Squares of differential operators for a quartic dispersion

(a) On the line, with p = −i d/dx, let H = p⁴ + (1/2)px²p + (1/2)x². Enclose E₀, the infimum of ⟨H⟩.
(b) As in (a), with H = p⁴ + px²p + (1/2)x².

Bounds are rounded outwards (lower ones down, upper ones up). Gaps and percentages come from the rounded numbers as printed.

(a) H is real, so take ψ real. Products are reduced by parts: ∫fψψ′ = −½∫f′ψ², ∫fψ′ψ″ = −½∫f′ψ′² and ∫fψψ″ = ∫(½f″ψ² − fψ′²).

The squares
  ‖ψ″ + (1/2)ψ‖² = ⟨p⁴ − p² + 1/4⟩
  (1/2)‖xψ′‖² = ⟨(1/2)px²p⟩
  ‖ψ′ + (7/10)xψ‖² = ⟨p² + (49/100)x² − 7/10⟩
  (1/100)‖xψ‖² = ⟨(1/100)x²⟩
add up to ⟨H − 9/20⟩, so E₀ ≥ 9/20 = 0.45.

Mixing xψ′ into the squares does better:
  ‖ψ″ + (7/10)xψ′ + (13/20)ψ‖² = ⟨p⁴ + (49/100)px²p − 2p² − 13/400⟩
  (1/100)‖xψ′ − (1/2)ψ‖² = ⟨(1/100)px²p + 3/400⟩
  2‖ψ′ + (1/2)xψ‖² = ⟨2p² + (1/2)x² − 1⟩
These add up to ⟨H − 41/40⟩, so E₀ ≥ 41/40 = 1.025.

The state e^(−x²/4) has ⟨p⁴⟩ = 3/16, ⟨px²p⟩ = 3/4 and ⟨x²⟩ = 1, so E₀ ≤ 3/16 + 3/8 + 1/2 = 17/16 < 1.063.

So 1.025 ≤ E₀ ≤ 1.063, a gap of 4.7% of the height above the least value of H's Weyl symbol (0.803). Numerically (uncertified) E₀ ≈ 1.0525. On the same scale the lower bounds 0.450 and 1.025 miss it by 75% and 3.4%, and the upper by 1.3%.

(b) The squares
  ‖ψ″ + (1/2)ψ‖² = ⟨p⁴ − p² + 1/4⟩
  ‖xψ′‖² = ⟨px²p⟩
  ‖ψ′ + (7/10)xψ‖² = ⟨p² + (49/100)x² − 7/10⟩
  (1/100)‖xψ‖² = ⟨(1/100)x²⟩
add up to ⟨H − 9/20⟩, so E₀ ≥ 9/20 = 0.45.

Mixing xψ′ into the squares does better:
  ‖ψ″ + xψ′ + (3/4)ψ‖² = ⟨p⁴ + px²p − (5/2)p² − 3/16⟩
  (5/2)‖ψ′ + (11/25)xψ‖² = ⟨(5/2)p² + (121/250)x² − 11/10⟩
  (2/125)‖xψ‖² = ⟨(2/125)x²⟩
These add up to ⟨H − 103/80⟩, so E₀ ≥ 103/80 > 1.287.

The state e^(−x²/4) has ⟨p⁴⟩ = 3/16, ⟨px²p⟩ = 3/4 and ⟨x²⟩ = 1, so E₀ ≤ 3/16 + 3/4 + 1/2 = 23/16 < 1.438.

So 1.287 ≤ E₀ ≤ 1.438, a gap of 17% of the height above the least value of H's Weyl symbol (0.893). Numerically (uncertified) E₀ ≈ 1.3930. On the same scale the lower bounds 0.450 and 1.287 miss it by 106% and 12%, and the upper by 5.0%.